Carrying a lower bound's operators from one geometry to the next: 4 electrons in 4 orbitals of [NC···CH₃···H]⁻ with C1 1.56 Å from C5 and 3.25 Å from H7

The reacting complex [NC···CH₃···H]⁻, with C1 1.56 Å from C5 and 3.25 Å from H7, in a straight line. Bond lengths in Å: C1–H3 1.08. We keep 4 electrons in 4 localized RHF/6-31G orbitals, and freeze the other 20. Filled in the mean field: 1 = σ(C1–H3), 2 = s(H7). Empty: 3 = σ*(C1–C5), 4 = σ*(C1–H3).

Let a_p and b_p remove an up and a down electron from orbital p, and E_pq = a_p†a_q + b_p†b_q. Then H = Σ h_pq E_pq + ½ Σ (pq|rs) (E_pq E_rs − δ_qr E_ps) is defined by these rounded integrals, with h_pq = h_qp and (pq|rs) = (qp|rs) = (rs|pq). Any others are set to zero. That can drop small repulsion integrals. With that and the rounding, this H is only a model of the active space. Energies are in millihartree.
h11 = −1593, h22 = −849, h33 = −510, h44 = −703, h12 = 6, h13 = 9, h14 = 6, h23 = −2, h24 = 6, h34 = −14
(11|11) = 686, (11|22) = 174, (11|33) = 449, (11|44) = 634, (22|22) = 517, (22|33) = 154, (22|44) = 173, (33|33) = 633, (33|44) = 442, (44|44) = 637
(13|13) = 26, (14|14) = 157, (23|23) = 5, (34|34) = 24
(11|12) = −12, (11|13) = 9, (11|14) = −2, (11|23) = −16, (11|24) = −12, (11|34) = 9, (22|12) = 4, (22|13) = −9, (22|14) = −2, (22|23) = 31, (22|24) = 15, (22|34) = −2, (33|12) = −9, (33|13) = 22, (33|14) = 109, (33|23) = −25, (33|24) = −8, (33|34) = 2, (44|12) = −10, (44|13) = 4, (44|14) = −24, (44|23) = −15, (44|24) = −11, (44|34) = 4
(12|13) = −2, (12|14) = −4, (13|14) = 6, (13|23) = −2, (13|34) = 22, (14|23) = −4, (14|24) = −2, (14|34) = −6, (23|24) = 2

E₀ is the lowest energy of this finite-basis H for N↑ = 2 up and N↓ = 2 down electrons. Write u_p = a_p†a_p and d_p = b_p†b_p for the occupations. ⟨H⟩ is linear in the moments, the expectation values of normal-ordered products, which make up the reduced density matrices (RDMs). As H is real, we can take the state to be real, so that a product and its adjoint have the same moment. We also average every state over exchanging up and down, so that ⟨d1⟩ = ⟨u1⟩ and so on. Minimizing ⟨H⟩ over all values of the moments that meet a chosen set of necessary conditions is a semidefinite program, and gives a lower bound (the variational 2-RDM method, or bootstrap).

The N-representability conditions that we impose are:
- Sum rules: ⟨(N↑ − 2)X⟩ = ⟨(N↓ − 2)X⟩ = 0, where X is 1, a_p†a_q or b_p†b_q.
- Box bounds: a product of occupations has a moment between 0 and 1, and any other moment is within ±0.5.
- ⟨A†A⟩ ≥ 0 for each single operator A that is a product of one or two creators or annihilators.
- The square O†O has ⟨O†O⟩ ≥ 0 for every real combination O of the operators in a chosen basis, so that their moment matrix ⟨A†B⟩ is positive semidefinite. It has a block for each way of changing N↑ and N↓, up to exchanging them: a†a (with b†b and 1), a†b, aa, ba, a†a†, a†b†, a and a†. Complete blocks give the P (pair), Q (hole pair) and G (particle–hole) conditions.

This H is small enough to diagonalize, so we do that first. To make a trial state, we take the main kets of the exact lowest state, and optimize and round their amplitudes. This trial state, which we don't normalize, gives an upper bound. In its kets, pq creates the singlet pair a_p†b_q† + a_q†b_p†, and pp creates a_p†b_p†.
ψ = 100|11 22⟩ − 9|22 44⟩ − |22 33⟩
Its energy is U ≈ −2999.427, and its correlation energy, counted from its first ket, is 14.4. The orbitals hold 1.98, 2.00, 0.00 and 0.02 electrons. By the gap we mean U minus the lower bound, and by a gain or loss a rise or fall of the lower bound. We also solve with complete blocks beforehand, and use that bound and E₀ to judge our progress and decide when to stop.

We start with these operators in the basis:
Complete blocks: aa, a†b†
The bound is then −3096.5.

At each step we look for single operators or small groups that would rule out the current minimizer, and shortlist them, mainly by cheap estimates that use ψ. We try each candidate by solving again, and keep the one that raises the bound most per operator. Those that we show or work through are picked afterwards: the winner, and a sample that favours large gains and violations. Choices are made before rounding, and ties or very near ties are broken arbitrarily. Gains, losses and computed bounds follow from the rounded gaps, so a very small gain or loss shows as zero. Moments, matrix entries, weights and other diagnostics are each rounded from unrounded values, so they can disagree in the last digits, or show as zero when small. Numbers are computed in floating point unless they are called proved. Proved bounds are rounded outwards, and the windows between them come from the printed numbers, as do percentages. By the minimizer we mean the optimal moments, taken near their analytic centre if they aren't unique.

In tables, O combines the new operators, and perhaps some already in the basis, so that its square has a negative average at the minimizer.

Steps 1 to 6, showing only what we keep:
step | gap | add | O | ⟨O†O⟩ | in ψ | gain
1 | 97.1 | b4a1, b4a4 | b4a1 − b4a4 | −0.26 | 0.008 | 33.2
2 | 63.9 | b3a3 | b3a3 + b4a4 | −1.0 | 0.01 | 23.0
3 | 40.9 | b4a3, b3a4 | b4a3 + b3a4 − 0.9 b3a3 | −2.2 | <0.01 | 28.0
4 | 12.88 | b3a1 | b3a1 + b4a3 | −0.22 | 0 | 8.63
5 | 4.25 | b1a1 | b4a4 + 0.1 b1a1 | −0.011 | 0.0001 | 2.44
6 | 1.813 | b2a3 | b2a3 − b3a3 | −0.056 | 0.0002 | 0.803

With 8 operators added, the gap is 1.010. We stop here, and accept this gap against the 0.162 that complete blocks would leave. We try removing each operator in turn, and drop a1†b2† and a2†b4†, which add little. The gap is then 1.011.

The dual solution is a certificate: it writes ⟨H⟩ as the bound plus nonnegative terms, such as weighted squares. A term's slack is its value in ψ, so the slacks add up to the gap and show where the bound, or ψ, falls short. In a tight certificate, an operator's square can therefore have a large weight only if the operator nearly annihilates ψ. A certificate's split into squares isn't unique, so squares that we quote in different places can come from different splits.

The sum-of-squares certificate for the conditions that we chose, rounded to rational numbers and verified in exact arithmetic, proves E₀ ≥ −3000.439. These are some of its main squares:
weight | operator | slack
1438 | a1†b1† + 0.09 a4†b4† + … | 0.11
572 | b4a1 + 0.08 b3a3 − 0.07 b4a4 + 0.06 b4a3 + … | 0.01
246 | b4a4 + 0.11 b3a3 + 0.09 b1a1 + … | 0.003
227 | b3a3 − 0.17 b4a3 − 0.09 b3a4 − 0.09 b2a3 + … | 0.002
To see why a1†b1† and a4†b4† go together, note that a1†b1†|22 44⟩ = a4†b4†|11 22⟩. These kets have amplitudes −9 and 100 in ψ, so they cancel in a1†b1† + 0.09 a4†b4†. Its square averages to 0.00010 in ψ, against 0.0081 for a1†b1† alone.
Since b4a1 takes an electron from the nearly empty σ*(C1–H3), it nearly annihilates ψ, and its square averages to about 0 there.
Note that b4a4|22 44⟩ = b1a1|11 22⟩. These kets have amplitudes −9 and 100 in ψ, so they cancel in b4a4 + 0.09 b1a1. Its square averages to 0 in ψ, against 0.0080 for b4a4 alone.

With the trial state, we have proved −3000.439 ≤ E₀ ≤ −2999.427, a window of 1.012, or 7.0% of ψ's correlation energy. Our earlier diagonalization gave E₀ ≈ −2999.579, so the lower bound is off by 0.860 and the upper by 0.152.

The next geometry: 4 electrons in 4 orbitals of [NC···CH₃···H]⁻ with C1 1.75 Å from C5 and 1.76 Å from H7. The orbitals are now 1 = σ(C1–H3), 2 = σ(C1–H7), 3 = σ*(C5–C1–H7), 4 = σ*(C1–H3). We number each geometry's orbitals to match the last as well as we can, by their names, integrals and mean-field density, and carry each operator over by those numbers. H now has these integrals:
h11 = −1796, h22 = −1163, h33 = −862, h44 = −881, h12 = −54, h13 = −43, h14 = −44, h23 = −37, h24 = −16, h34 = −29
(11|11) = 698, (11|22) = 295, (11|33) = 456, (11|44) = 642, (22|22) = 518, (22|33) = 334, (22|44) = 284, (33|33) = 554, (33|44) = 446, (44|44) = 641
(12|12) = 7, (13|13) = 29, (14|14) = 158, (23|23) = 69, (24|24) = 4, (34|34) = 25
(11|12) = −10, (11|13) = −2, (11|14) = 2, (11|23) = 67, (11|24) = 5, (11|34) = −2, (22|12) = 15, (22|13) = 20, (22|14) = 23, (22|23) = −84, (22|24) = 6, (22|34) = 15, (33|12) = −4, (33|13) = −8, (33|14) = 107, (33|23) = 70, (33|24) = 2, (33|34) = −4, (44|12) = −9, (44|14) = −21, (44|23) = 65, (44|24) = 7
(12|13) = 12, (12|23) = −4, (12|24) = 3, (12|34) = 10, (13|14) = −2, (13|23) = −7, (13|24) = 8, (13|34) = 25, (14|23) = 28, (14|24) = −5, (23|34) = −4, (24|34) = 8

As before, we first diagonalize H, solve with complete blocks, and make a trial state:
ψ = 200|11 22⟩ − 18|22 44⟩ − 12|11 33⟩ + 4|11 23⟩ − 4|14 23⟩ − 3|22 33⟩ − 2|12 33⟩ − 2|13 24⟩ − |12 44⟩ + |14 33⟩
Its energy is U ≈ −3556.631, and its correlation energy, counted from its first ket, is 21. The orbitals hold 1.98, 1.99, 0.01 and 0.02 electrons.

With the same 28 operators, the bound is −3590.0 and the gap is 33.4. This is what removing some of them would lose, for the last H and for this one:
operator | loss before | loss now
a2a1 | 7.80 | 32.4
a4a1 | 4.12 | 12.1
a3a2 | 0.044 | 5.5
b4a1 | 11.36 | 16.8
b2a3 | 1.137 | 3.7
a1†b3† | 37.6 | 109.0
a1†b4† | 169.0 | 168.1
a2†b1† | 59.9 | 179.9
a2†b3† | 9.00 | 70.0
a3†b1† | 25.67 | 51.5

Steps 1 to 3, showing only what we keep:
step | gap | add | O | ⟨O†O⟩ | in ψ | gain
1 | 33.4 | a1†b2† | a1†b2† + a2†b1† | −1.0 | <0.01 | 7.7
2 | 25.68 | a2†b4† | a2†b4† + a4†b2† | −1.0 | 0.01 | 4.06
3 | 21.62 | a2†a3, a4†a1, b1†b4, b3†b2 | b1†b4 + 0.9 a2†a3 + 0.2 a4†a1 + 0.2 b3†b2 | −0.072 | 0.030 | 7.21

If a square averages to −v at the minimizer, forcing it up to zero should raise the bound by about kv²/2, where k is its stiffness. A new operator often gains more than that, since it allows other squares too. One extra solve gives the stiffness of every square: 1/k = gᵀ(∇²Φ)⁻¹g, where g is the gradient of that average with respect to the independent moments, and Φ = −μ Σ log det is the interior-point solver's barrier, summed over the blocks and scalar inequalities, at the central path's point with μ = gap/200.

Step 4. The gap is 14.41. We try 41 candidates, and show 8.
Terms with most slack, taking at most one from each block: the square of a1†b2† + a2†b1† − 0.91 a2†b2† + 0.53 a2†b4† + … with weight 66 has 5.1.
add | lowest eigenvector of the enlarged matrix | eigenvalue −v | eigenvector's square in ψ | k | kv²/2 | gain
1 | 0.8 a2†a3 + 0.6 b1†b4 + 0.1 b3†b2 − 0.05 + … | −0.0010 | 0.0050 | 89000 | 0.04 | 0.15
a3†a2 | b1†b4 + 0.1 a4†a1 + 0.1 a2†a3 + 0.1 a3†a2 + … | −0.0092 | 0.0066 | 62000 | 2.6 | 3.69
d2 | 0.8 a2†a3 + 0.6 b1†b4 + 0.1 b3†b2 − 0.05 d2 + … | −0.0017 | 0.0052 | 83000 | 0.12 | 0.33
d3 | 0.9 b1†b4 + 0.4 d3 + 0.2 a2†a3 + 0.1 a4†a1 + … | −0.0038 | 0.0012 | 150000 | 1.1 | 1.03
b4†b1 | a2†a3 + 0.2 b1†b4 + 0.1 b3†b2 + 0.09 b4†b1 + … | −0.0058 | 0.011 | 31000 | 0.52 | 0.96
a2†b3, a3†b4, a4†b4 | 0.7 a2†b3 − 0.7 a4†b4 + 0.3 a3†b4 | −0.065 | 0.0029 | 760 | 1.6 | 1.43
b4a2 | 0.7 b4a2 + 0.6 b3a4 − 0.3 b3a3 − 0.08 b4a4 + … | −0.068 | 0.0048 | 710 | 1.6 | 2.32
b2a4 | 0.7 b2a4 + 0.6 b4a3 − 0.3 b3a3 − 0.08 b4a4 + … | −0.068 | 0.0052 | 700 | 1.6 | 1.65
We keep a3†a2, which moves an electron from σ(C1–H7) to σ*(C5–C1–H7).

Step 5. The gap is 10.72. We try 40 candidates, and show 10.
Slack in each block or other part of the certificate, leaving out any that rounds to zero: a†a 1.0, aa 1.2, ba 0.8, a†b† 7.7.
(a) The minimizer has ⟨d3a1†a4⟩ = −0.007 (−0.001 in ψ; coefficient 428 in ⟨H⟩, counting every term with this moment) and ⟨a1†b1†b4a4⟩ = −0.097 (−0.089 in ψ; coefficient 316 in ⟨H⟩). For A = b1†b4, B = u3, C = a4†a1 and D = a3†a2,
⟨A†A⟩ = ⟨u4⟩ − ⟨u1u4⟩ = 0.0121
⟨A†B⟩ = ⟨d3a1†a4⟩ = −0.0070, ⟨B†B⟩ = ⟨u3⟩ = 0.016
⟨A†C⟩ = ⟨a1†b1†b4a4⟩ = −0.0974, ⟨B†C⟩ = ⟨u3a1†a4⟩ = −0.007, ⟨C†C⟩ = ⟨u1⟩ − ⟨u1u4⟩ = 0.99
⟨A†D⟩ = ⟨a1†b2†b3a4⟩ = −0.047, ⟨B†D⟩ = ⟨a2†a3⟩ = 0.044, ⟨C†D⟩ = −⟨a1†a3†a4a2⟩ = −0.01, ⟨D†D⟩ = ⟨u2⟩ − ⟨u2u3⟩ = 0.98
So O = A + 0.4B + 0.1C + 0.03D has ⟨O†O⟩ = −0.0020, against 0.0011 in ψ.
Adding u3 would give the enlarged matrix the lowest eigenvalue −0.0021, whose eigenvector's square has stiffness 220000, which suggests a gain of 0.49. It gains 1.10.
(b) The minimizer has ⟨a2†b4†b3a4⟩ = −0.064 (0.00 in ψ; coefficient 32 in ⟨H⟩), ⟨u2d4⟩ = 0.00 and ⟨u3d4⟩ = 0.01. For O = b4a3 + b2a4,
⟨O†O⟩ = ⟨u3d4⟩ + ⟨u2d4⟩ + 2⟨a2†b4†b3a4⟩ = 0.010 + 0.000 − 0.128 = −0.118, against 0.009 in ψ.
Adding b2a4 would give eigenvalue −0.065 and stiffness 790, so we expect 1.7. It gains 1.81.
(c) For O = b4a2 + b3a4,
⟨O†O⟩ = ⟨u2d4⟩ + ⟨u3d4⟩ + 2⟨a2†b4†b3a4⟩ = 0.000 + 0.010 − 0.128 = −0.118, against 0.009 in ψ.
Adding b4a2 would give eigenvalue −0.066 and stiffness 800, so we expect 1.7. It gains 2.61.
Gains from other candidates: a3†a4 and b2†b4 → 1.33; b2†b3 → 1.32; b3†b4 → 0.39; b4†b1 → 0.13; a2†b3 and a4†b4 → 1.19; b2a1 → 0.24; b3a2 → 0.23.
We keep b4a2, which takes a pair from σ(C1–H7) and σ*(C1–H3). Since b4a2 takes an electron from the nearly empty σ*(C1–H3), it nearly annihilates ψ, and its square averages to only 0.0082 there. The new certificate has b4a2 in the square of b4a1 − 0.74 b4a2 − 0.65 b3a1 − 0.48 b4a3 + …, with weight 120, and its cross terms with b4a2 supply 86 of the coefficient 260 of ⟨d4a2†a3⟩ in ⟨H⟩.

Step 6. The gap is 8.11. We try 39 candidates, and show 7.
Terms with most slack: the square of a2†b2† + 0.87 a1†b1† − 0.41 a1†b2† − 0.41 a2†b1† + … with weight 167 has 1.8; the square of b1†b4 + 0.3 a2†a3 + 0.1 a4†a1 + 0.05 a3†a2 + … with weight 814 has 1.2; the square of a3a1 + 0.86 a4a1 − 0.72 a4a3 − 0.66 a3a2 + … with weight 98 has 0.8.
(a) The minimizer has ⟨a1†a3†a4a2⟩ = 0.007 (−0.003 in ψ; coefficient −72 in ⟨H⟩) and ⟨a1†b2†b3a4⟩ = −0.049 (−0.020 in ψ; coefficient 112 in ⟨H⟩). For A = b2†b3, B = b1†b4, C = a3†a2 and D = a4†a1,
⟨A†A⟩ = ⟨u3⟩ − ⟨u2u3⟩ = 0.011
⟨A†B⟩ = −⟨a1†a3†a4a2⟩ = −0.007, ⟨B†B⟩ = ⟨u4⟩ − ⟨u1u4⟩ = 0.012
⟨A†C⟩ = ⟨a2†b2†b3a3⟩ = −0.10, ⟨B†C⟩ = ⟨a1†b2†b3a4⟩ = −0.05, ⟨C†C⟩ = ⟨u2⟩ − ⟨u2u3⟩ = 0.99
⟨A†D⟩ = ⟨a1†b2†b3a4⟩ = −0.05, ⟨B†D⟩ = ⟨a1†b1†b4a4⟩ = −0.10, ⟨C†D⟩ = −⟨a1†a3†a4a2⟩ = −0.01, ⟨D†D⟩ = ⟨u1⟩ − ⟨u1u4⟩ = 0.99
So O = A + 0.9B + 0.1C + 0.1D has ⟨O†O⟩ = −0.029, against 0.0015 in ψ.
Adding b2†b3 would give eigenvalue −0.018 and stiffness 13000, so we expect 2.1. It gains 1.35.
(b) The minimizer has ⟨a2†b2†b3a3⟩ = −0.103 (−0.06 in ψ; coefficient 138 in ⟨H⟩), ⟨a1†b1†b3a3⟩ = −0.048 (−0.015 in ψ; coefficient 58 in ⟨H⟩), ⟨u1d1⟩ = 0.99, ⟨u2d2⟩ = 0.99, ⟨u3d3⟩ = 0.0066 and ⟨a1†b1†b2a2⟩ = 0.01. For O = b3a3 + 0.1 b2a2 + 0.05 b1a1,
⟨O†O⟩ = ⟨u3d3⟩ + 0.01⟨u2d2⟩ + 0.0025⟨u1d1⟩ + 0.2⟨a2†b2†b3a3⟩ + 0.1⟨a1†b1†b3a3⟩ + 0.01⟨a1†b1†b2a2⟩ = 0.0066 + 0.0099 + 0.0025 − 0.0206 − 0.0048 + 0.0001 = −0.0063, against 0.0031 in ψ.
Adding b2a2 would give eigenvalue −0.0089 and stiffness 21000, so we expect 0.83. It gains 1.15.
Gains from other candidates: a1†a4 and b4†b1 → 1.97; u2 → 0.45; b3†b1 → 0.16; a1†b1 and a2†b2 → 0.64; b3a2 → 0.28.
We keep b2†b3, which moves an electron from σ*(C5–C1–H7) to σ(C1–H7). Note that b2†b3|11 33⟩ = a3†a2|11 22⟩. These kets have amplitudes −12 and 200 in ψ, so they cancel in b2†b3 + 0.06 a3†a2. Its square averages to 0.0011 in ψ, against 0.0046 for b2†b3 alone. The new certificate has b2†b3 in the square of b2†b3 + 0.33 b1†b4 + 0.11 a3†a2 + 0.07 a4†a1 + …, with weight 187, and its cross terms with b2†b3 supply 41 of the coefficient 138 of ⟨a2†b2†b3a3⟩ in ⟨H⟩.

Step 7. The gap is 6.76. We try 33 candidates, and show 10.
Slack by part: single operators 0.1, a†a 1.2, aa 0.9, ba 1.0, a†b† 3.6.
add | eigenvector | −v | in ψ | k | kv²/2 | gain
1 | 0.8 b2†b3 + 0.6 a2†a3 + 0.08 a3†a2 − 0.07 + … | −0.0040 | 0.0041 | 87000 | 0.70 | 0.62
u2 | 0.8 b2†b3 + 0.6 a2†a3 + 0.08 a3†a2 − 0.07 u2 + … | −0.0041 | 0.0041 | 85000 | 0.71 | 0.66
a4†a3 | 0.9 b2†b3 − 0.4 b1†b4 − 0.3 a4†a3 + 0.07 a3†a2 + … | −0.00071 | 0.0017 | 54000 | 0.01 | 0.06
u4 | 0.7 b2†b3 + 0.6 a2†a3 + 0.4 u4 + 0.06 a3†a2 + … | −0.0018 | 0.0039 | 50000 | 0.08 | 0.12
d1 | 0.8 b2†b3 + 0.6 a2†a3 + 0.08 a3†a2 − 0.07 d1 + … | −0.0047 | 0.0045 | 78000 | 0.86 | 0.72
d2 | 0.8 b2†b3 + 0.6 a2†a3 + 0.1 b1†b4 − 0.07 d2 + … | −0.0042 | 0.0042 | 85000 | 0.75 | 0.66
b2†b4 | 0.7 b2†b3 − 0.5 a2†a3 + 0.4 b2†b4 − 0.3 b1†b4 + … | −0.00034 | 0.00092 | 130000 | 0.01 | 0.03
b2a2 | 0.9 b3a3 − 0.2 b2a3 − 0.2 b3a1 + 0.1 b2a2 + … | −0.0070 | 0.0031 | 24000 | 0.59 | 0.73
b3a2 | 0.6 b3a2 − 0.5 b3a1 + 0.5 b3a3 + 0.3 b4a2 + … | −0.0035 | 0.0019 | 48000 | 0.29 | 0.36
b1a3 | 0.6 b1a3 + 0.4 b3a1 − 0.4 b3a3 − 0.3 b2a3 + … | −0.0055 | 0.0020 | 44000 | 0.67 | 0.61
We keep b2a2, which takes a pair from σ(C1–H7). Note that b3a3|11 33⟩ = b2a2|11 22⟩. These kets have amplitudes −12 and 200 in ψ, so they cancel in b3a3 + 0.06 b2a2. Its square averages to 0.00050 in ψ, against 0.0040 for b3a3 alone. The new certificate has b2a2 in the square of b3a3 + 0.27 b4a1 − 0.25 b3a1 + 0.1 b2a2 + …, with weight 182, and its cross terms with b2a2 supply 36 of the coefficient 138 of ⟨a2†b2†b3a3⟩ in ⟨H⟩.

With 10 operators added, the gap is 6.03. We stop here to keep the program small. We try removing each operator in turn, but drop none.

The sum-of-squares certificate for the conditions that we chose, rounded to rational numbers and verified in exact arithmetic, proves E₀ ≥ −3562.67. These are some of its main squares:
weight | operator | slack
1030 | b1†b4 + 0.12 a2†a3 + 0.1 a4†a1 + 0.05 b2†b3 + … | 0.7
554 | a2†b2† − 0.25 a2†b3† − 0.25 a3†b2† + 0.07 a3†b3† + … | 0.3
387 | a1†b1† − 0.15 a1†b4† − 0.15 a4†b1† + 0.1 a4†b4† + … | 0.4
213 | b3a3 + 0.25 b4a1 + 0.18 b2a3 + 0.11 b4a4 + … | 0.4
Note that b1†b4|22 44⟩ = a4†a1|11 22⟩. These kets have amplitudes −18 and 200 in ψ, so they cancel in b1†b4 + 0.09 a4†a1. Its square averages to 0.00058 in ψ, against 0.0085 for b1†b4 alone.

With the trial state, we have proved −3562.67 ≤ E₀ ≤ −3556.63, a window of 6.04, or 29% of ψ's correlation energy. Our earlier diagonalization gave E₀ ≈ −3556.80, so the lower bound is off by 5.87 and the upper by 0.17.

The next geometry: two C–H σ bonds of [NC···CH₃···H]⁻ with C1 2.72 Å from C5 and 1.17 Å from H7. The orbitals are now 1 = σ(C1–H3), 2 = σ(C1–H7), 3 = σ*(C1–H7), 4 = σ*(C1–H3). H now has these integrals:
h11 = −1950, h22 = −1849, h33 = −1141, h44 = −1068, h12 = −146, h13 = −58, h14 = −144, h23 = −163, h24 = −57, h34 = −27
(11|11) = 685, (11|22) = 396, (11|33) = 425, (11|44) = 635, (22|22) = 637, (22|33) = 598, (22|44) = 395, (33|33) = 609, (33|44) = 426, (44|44) = 636
(12|12) = 17, (13|13) = 23, (14|14) = 157, (23|23) = 156, (24|24) = 17, (34|34) = 21
(11|12) = 16, (11|13) = 6, (11|14) = −7, (11|23) = 99, (11|24) = 26, (11|34) = 6, (22|12) = 24, (22|13) = 29, (22|14) = 83, (22|23) = −18, (22|24) = 13, (22|34) = 11, (33|12) = 16, (33|13) = 20, (33|14) = 99, (33|23) = 4, (33|24) = 8, (33|34) = 3, (44|12) = 10, (44|13) = 3, (44|14) = −21, (44|23) = 103, (44|24) = 20
(12|13) = 18, (12|14) = 7, (12|23) = 7, (12|24) = 15, (12|34) = 15, (13|14) = 3, (13|23) = −4, (13|24) = 15, (13|34) = 20, (14|23) = 42, (14|24) = −5, (14|34) = −5, (23|24) = 4, (23|34) = −5, (24|34) = 17

As before, we first diagonalize H, solve with complete blocks, and make a trial state:
ψ = 100|11 22⟩ − 10|11 33⟩ − 9|22 44⟩ − |12 33⟩ + |12 34⟩ − |14 23⟩ − |22 33⟩ + |33 44⟩
Its energy is U ≈ −4759.152, and its correlation energy, counted from its first ket, is 33. The orbitals hold 1.98, 1.98, 0.02 and 0.02 electrons.

With the same 38 operators, the bound is −4767.64 and the gap is 8.49. This is what removing some of them would lose, for the last H and for this one:
operator | loss before | loss now
a3a1 | 43.6 | 5.73
b4a1 | 4.18 | 6.48
b2a2 | 0.73 | 2.15
b3a4 | 26.0 | 24.1
a1†b1† | 11.10 | 22.6
a2†b4† | 3.98 | 16.92
a3†b2† | 0.34 | 0.02

Step 1. The gap is 8.49. We try 38 candidates, and show 8.
Slack by part: a†a 1.1, aa 0.6, ba 2.0, a†b† 4.8.
Terms with most slack: the square of a1†b2† + a2†b1† + 0.23 a1†b3† + 0.23 a3†b1† + … with weight 87 has 2.0; the square of b4a2 − 0.69 b4a1 + 0.65 b3a1 + 0.43 b4a3 + … with weight 110 has 1.2; the square of b2†b3 + 0.8 b1†b4 + 0.43 a2†a3 + 0.14 a3†a2 + … with weight 474 has 1.0.
The off-diagonal moments that lower the minimizer's energy most, relative to ψ, are ⟨a2†a3⟩ = 0.009 (0.000 in ψ; coefficient −652 in ⟨H⟩), ⟨a1†b2†b4a3⟩ = −0.09 (−0.01 in ψ; coefficient 60 in ⟨H⟩) and ⟨a2†b2†b3a3⟩ = −0.112 (−0.099 in ψ; coefficient 312 in ⟨H⟩).
add | eigenvector | −v | in ψ | k | kv²/2 | gain
a2†a4 | 0.9 b1†b4 − 0.5 a2†a4 − 0.2 a2†a3 + 0.08 a4†a1 + … | −0.00092 | 0.00035 | 120000 | 0.05 | 0.12
a4†a2, b1†b3, b4†b3 | b1†b3 − 0.3 b4†b3 − 0.1 b1†b4 + 0.09 a4†a2 + … | −0.0072 | 0.0071 | 42000 | 1.1 | 0.95
u4 | 0.7 b2†b3 + 0.7 a2†a3 + 0.3 u4 + 0.08 a3†a2 + … | −0.00073 | 0.0016 | 110000 | 0.03 | 0.11
a1†b1, a2†b2 | 0.7 a1†b1 + 0.7 a2†b2 | −0.0065 | 0.00020 | 100000 | 2.1 | 1.23
b2a1 | 0.7 b4a3 + 0.4 b3a4 − 0.3 b4a4 + 0.09 b2a1 + … | −0.0042 | 0.0064 | 12000 | 0.11 | 0.32
b1a2 | 0.7 b3a4 + 0.5 b4a3 + 0.3 b4a2 + 0.09 b1a2 + … | −0.0046 | 0.0068 | 14000 | 0.15 | 0.36
b3a2 | 0.8 b3a2 − 0.4 b3a1 + 0.3 b4a2 − 0.3 b4a1 + … | −0.0023 | 0.0026 | 58000 | 0.15 | 0.40
b1a3 | 0.6 b2a3 − 0.6 b1a3 − 0.3 b4a1 + 0.3 b4a2 + … | −0.0023 | 0.0033 | 64000 | 0.17 | 0.33
We keep a1†b1 and a2†b2.

Step 2. The gap is 7.26. We try 51 candidates, and show 10.
add | eigenvector | −v | in ψ | k | kv²/2 | gain
u1, u4, d2 | 0.5 a2†a3 − 0.5 b1†b4 + 0.5 b2†b3 − 0.4 u1 + … | −0.0048 | 0.0046 | 23000 | 0.26 | 0.36
u2, d1 | 0.5 b2†b3 − 0.5 b1†b4 − 0.4 d1 + 0.4 u2 + … | −0.0038 | 0.0034 | 38000 | 0.27 | 0.30
a3†a1 | 0.9 b2†b3 + 0.3 a2†a3 − 0.2 b1†b4 − 0.014 a3†a1 + … | −0.00019 | 0.00054 | 1500000 | 0.03 | 0.07
a4†a2 | b1†b4 − 0.2 b2†b3 + 0.1 a2†a3 − 0.015 a4†a2 + … | −0.00021 | 0.00049 | 1300000 | 0.03 | 0.08
b4†b1 | 0.7 a2†a3 + 0.7 b2†b3 + 0.08 a3†a2 + 0.04 b4†b1 + … | −0.0010 | 0.00080 | 700000 | 0.35 | 0.36
a4†b4 | 0.7 a2†b2 − 0.7 a4†b4 + 0.2 a1†b1 | −0.0046 | 0.00042 | 15000 | 0.16 | 0.14
b2a1, b1a2 | 0.7 b3a4 + 0.6 b4a3 − 0.3 b4a4 + 0.2 b3a1 + … | −0.0066 | 0.0049 | 5000 | 0.11 | 0.44
b3a2 | 0.8 b3a2 + 0.4 b4a2 − 0.3 b4a1 − 0.3 b3a1 + … | −0.0017 | 0.0025 | 52000 | 0.08 | 0.30
b1a4 | 0.7 b1a4 − 0.5 b4a2 + 0.4 b4a1 − 0.2 b4a3 + … | −0.0016 | 0.0028 | 61000 | 0.08 | 0.14
b2a4 | 0.7 b2a4 + 0.5 b4a2 − 0.4 b4a1 + 0.3 b2a3 + … | −0.0039 | 0.0062 | 21000 | 0.16 | 0.25
We keep b4†b1, which moves an electron from σ(C1–H3) to σ*(C1–H3). The new certificate has b4†b1 in the square of a2†a3 + 0.82 b2†b3 + 0.37 b1†b4 + 0.04 b4†b1 + …, with weight 337, and its cross terms with b4†b1 supply −20 of the coefficient −108 of ⟨a1†a2†a4a3⟩ in ⟨H⟩.

Step 3. The gap is 6.90. We try 50 candidates, and show 12.
(a) The minimizer has ⟨u2d4⟩ = 0.0013 (0.008 in ψ), ⟨d2a3†a4⟩ = −0.0020 (−0.0001 in ψ; coefficient 44 in ⟨H⟩) and ⟨u2d3⟩ = 0.0006. For O = b3a2 + 0.8 b4a2,
⟨O†O⟩ = ⟨u2d3⟩ + 0.64⟨u2d4⟩ + 1.6⟨d2a3†a4⟩ = 0.00060 + 0.00083 − 0.00320 = −0.00177, against 0.0057 in ψ.
Adding b3a2 would give eigenvalue −0.0019 and stiffness 47000, so we expect 0.08. It gains 0.31.
(b) The minimizer has ⟨a2†b4†b2a4⟩ = −0.0044 (0.000 in ψ; coefficient 34 in ⟨H⟩). For O = b4a2 + b2a4,
⟨O†O⟩ = 2⟨u2d4⟩ + 2⟨a2†b4†b2a4⟩ = 0.0026 − 0.0088 = −0.0062, against 0.016 in ψ.
Adding b2a4 would give eigenvalue −0.0040 and stiffness 22000, so we expect 0.18. It gains 0.26.
(c) The minimizer has ⟨a1†b2†b4a3⟩ = −0.07 (−0.01 in ψ; coefficient 60 in ⟨H⟩). For A = a1†b4, B = a2†b3, C = a3†b2 and D = a4†b1,
⟨A†A⟩ = ⟨u4⟩ − ⟨u1d4⟩ = 0.010
⟨A†B⟩ = −⟨a1†b3†b4a2⟩ = 0.001, ⟨B†B⟩ = ⟨u3⟩ − ⟨u2d3⟩ = 0.014
⟨A†C⟩ = −⟨a1†b2†b4a3⟩ = 0.067, ⟨B†C⟩ = −⟨a2†b2†b3a3⟩ = 0.114, ⟨C†C⟩ = ⟨u2⟩ − ⟨u2d3⟩ = 0.99
⟨A†D⟩ = −⟨a1†b1†b4a4⟩ = 0.099, ⟨B†D⟩ = −⟨a1†b2†b4a3⟩ = 0.067, ⟨C†D⟩ = −⟨a1†b3†b4a2⟩ = 0.00, ⟨D†D⟩ = ⟨u1⟩ − ⟨u1d4⟩ = 0.99
So O = A + B − 0.2C − 0.2D has ⟨O†O⟩ = −0.034, against 0.018 in ψ.
Adding a1†b4, a2†b3, a3†b2 and a4†b1 would give eigenvalue −0.017 and stiffness 9600, so we expect 1.4. They gain 1.55.
Gains from other candidates: a1†a4 → 0.28; a1†a4 and d3 → 0.65; u3 → 0.16; d3 → 0.21; a1†b4, a3†b2 and a4†b1 → 0.98; a4†b4 → 0.19; b2a1 → 0.21; b2a1, b1a2 and b1a3 → 0.59; b1a2 → 0.23.
We keep a1†b4, a2†b3, a3†b2 and a4†b1.

Step 4. The gap is 5.35. We try 47 candidates, and show 10.
Slack by part: a†a 0.7, a†b 0.2, aa 0.6, ba 1.5, a†b† 2.4.
Terms with most slack: the square of b4a2 + 0.85 b3a1 + 0.6 b4a3 − 0.51 b4a1 + … with weight 72 has 1.0; the square of a1†b2† + a2†b1† + 0.68 a1†b3† + 0.68 a3†b1† + … with weight 41 has 0.9; the square of b1†b4 + 0.8 a2†a3 + 0.8 b2†b3 + 0.14 a4†a1 + … with weight 345 has 0.6.
add | eigenvector | −v | in ψ | k | kv²/2 | gain
u1 | 0.7 a2†a3 + 0.7 b2†b3 − 0.1 b1†b4 − 0.025 u1 + … | −0.00061 | 0.0012 | 200000 | 0.04 | 0.10
a1†a3 | 0.7 a2†a3 + 0.5 b2†b3 − 0.4 a1†a3 − 0.1 b1†b4 + … | −0.00039 | 0.00068 | 100000 | 0.01 | 0.03
a1†a4 | 0.7 a1†a4 + 0.7 b1†b4 + 0.07 a4†a1 + 0.07 b4†b1 + … | −0.0016 | 0.00045 | 220000 | 0.28 | 0.44
a1†a4, a2†a4 | 0.7 b1†b4 + 0.5 a1†a4 − 0.5 a2†a4 − 0.1 a2†a3 + … | −0.0027 | 0.00048 | 67000 | 0.24 | 0.53
d1 | 0.7 b2†b3 + 0.7 a2†a3 − 0.1 b1†b4 − 0.025 d1 + … | −0.00061 | 0.0012 | 200000 | 0.04 | 0.10
b3†b1 | a2†a3 + 0.2 b2†b3 + 0.1 b3†b2 − 0.03 b3†b1 + … | −0.00054 | 0.00068 | 360000 | 0.05 | 0.15
a3†b3 | 0.7 a3†b3 − 0.5 a1†b1 − 0.5 a1†b4 + 0.04 a4†b1 + … | −0.0045 | 0.00036 | 17000 | 0.17 | 0.07
a4†b2 | 0.9 a1†b4 + 0.3 a2†b3 − 0.2 a2†b2 + 0.023 a4†b2 + … | −0.00041 | 0.0010 | 380000 | 0.03 | 0.05
a4†b4 | 0.7 a4†b4 − 0.7 a2†b2 − 0.2 a2†b3 − 0.2 a1†b1 + … | −0.0059 | 0.00056 | 12000 | 0.21 | 0.19
b1a2 | 0.6 b4a4 + 0.5 b3a3 − 0.3 b4a3 − 0.05 b1a2 + … | −0.0020 | 0.0028 | 190000 | 0.38 | 0.29
We keep a1†a4, which moves an electron from σ*(C1–H3) to σ(C1–H3).

Step 5. The gap is 4.91. We try 46 candidates, and show 9.
(a) The minimizer has ⟨a1†b3†b4a3⟩ = −0.0029 (0.0000 in ψ; coefficient 80 in ⟨H⟩) and ⟨u3d3⟩ = 0.0131 (0.0102 in ψ). For A = a3†b3, B = a1†b4 and C = a4†b1,
⟨A†A⟩ = ⟨u3⟩ − ⟨u3d3⟩ = 0.0004
⟨A†B⟩ = −⟨a1†b3†b4a3⟩ = 0.0029, ⟨B†B⟩ = ⟨u4⟩ − ⟨u1d4⟩ = 0.0102
⟨A†C⟩ = −⟨a1†b3†b4a3⟩ = 0.003, ⟨B†C⟩ = −⟨a1†b1†b4a4⟩ = 0.096, ⟨C†C⟩ = ⟨u1⟩ − ⟨u1d4⟩ = 0.99
So O = A − 0.9B + 0.1C has ⟨O†O⟩ = −0.0033, against 0.0010 in ψ.
Adding a3†b3 would give eigenvalue −0.0026 and stiffness 15000, so we expect 0.05. It gains 0.02.
(b) The minimizer has ⟨a1†b1†b4a4⟩ = −0.0956 (−0.089 in ψ; coefficient 314 in ⟨H⟩), ⟨a1†b2†b4a4⟩ = 0.0219 (0.000 in ψ; coefficient −20 in ⟨H⟩), ⟨a2†b2†b4a4⟩ = −0.0214 (0.000 in ψ; coefficient 34 in ⟨H⟩), ⟨u1d1⟩ = 0.989, ⟨u1d2⟩ = 0.98, ⟨u2d2⟩ = 0.99, ⟨u4d4⟩ = 0.00986, ⟨d1a1†a2⟩ = 0.000, ⟨d2a1†a2⟩ = 0.00 and ⟨a1†b1†b2a2⟩ = 0.005. For O = b4a4 + 0.1 b1a1 − 0.02 b1a2 + 0.02 b2a2,
⟨O†O⟩ = ⟨u4d4⟩ + 0.01⟨u1d1⟩ + 0.0004⟨u1d2⟩ + 0.0004⟨u2d2⟩ + 0.2⟨a1†b1†b4a4⟩ − 0.04⟨a1†b2†b4a4⟩ + 0.04⟨a2†b2†b4a4⟩ − 0.004⟨d1a1†a2⟩ + 0.004⟨a1†b1†b2a2⟩ − 0.0008⟨d2a1†a2⟩ = 0.02054 (diagonal) − 0.02083 (cross terms) = −0.00029, against 0.00089 in ψ.
Adding b1a2 would give eigenvalue −0.0018 and stiffness 140000, so we expect 0.23. It gains 0.26.
Gains from other candidates: a1†a2 and b4†b3 → 0.05; a2†a4 → 0.09; d3 → 0.22; b4†b2 → 0.15; a1†b2 → 0.11; a4†b2 → 0.04; b2a1 → 0.21.
We keep b1a2, which takes a pair from σ(C1–H3) and σ(C1–H7).

With 9 operators added, the gap is 4.65. We stop here, and accept this gap against the 1.474 that complete blocks would leave. We try removing each operator in turn, and drop a2a1 and a2†b3†, which add little. The gap is then 4.72.

The sum-of-squares certificate for the conditions that we chose, rounded to rational numbers and verified in exact arithmetic, proves E₀ ≥ −4763.87. These are some of its main squares:
weight | operator | slack
476 | a1†b1† − 0.17 a4†b1† − 0.17 a1†b4† + 0.1 a4†b4† + … | 0.30
399 | a2†a3 + 0.38 b2†b3 + 0.11 b3†b2 + 0.06 b1†b4 + … | 0.21
374 | a1†a4 + 0.87 b1†b4 + 0.1 b4†b1 + 0.08 a4†a1 + … | 0.17
340 | b2†b3 + 0.11 a3†a2 + 0.04 a4†a1 + … | 0.17

With the trial state, we have proved −4763.87 ≤ E₀ ≤ −4759.15, a window of 4.72, or 14% of ψ's correlation energy. Our earlier diagonalization gave E₀ ≈ −4759.58, so the lower bound is off by 4.29 and the upper by 0.43.

Here is a summary, with the gap that each H has if we give it the final basis, or complete blocks:
C1–C5 minus C1–H7 in Å | gap at first | added | dropped | kept | gap then | with the final basis | with complete blocks
−1.69 | 97.1 | 8 | 2 | 28 | 1.011 | 0.737 | 0.162
−0.01 | 33.4 | 10 | 0 | 38 | 6.03 | 4.51 | 0.894
1.55 | 8.49 | 9 | 2 | 45 | 4.72 | 4.72 | 1.474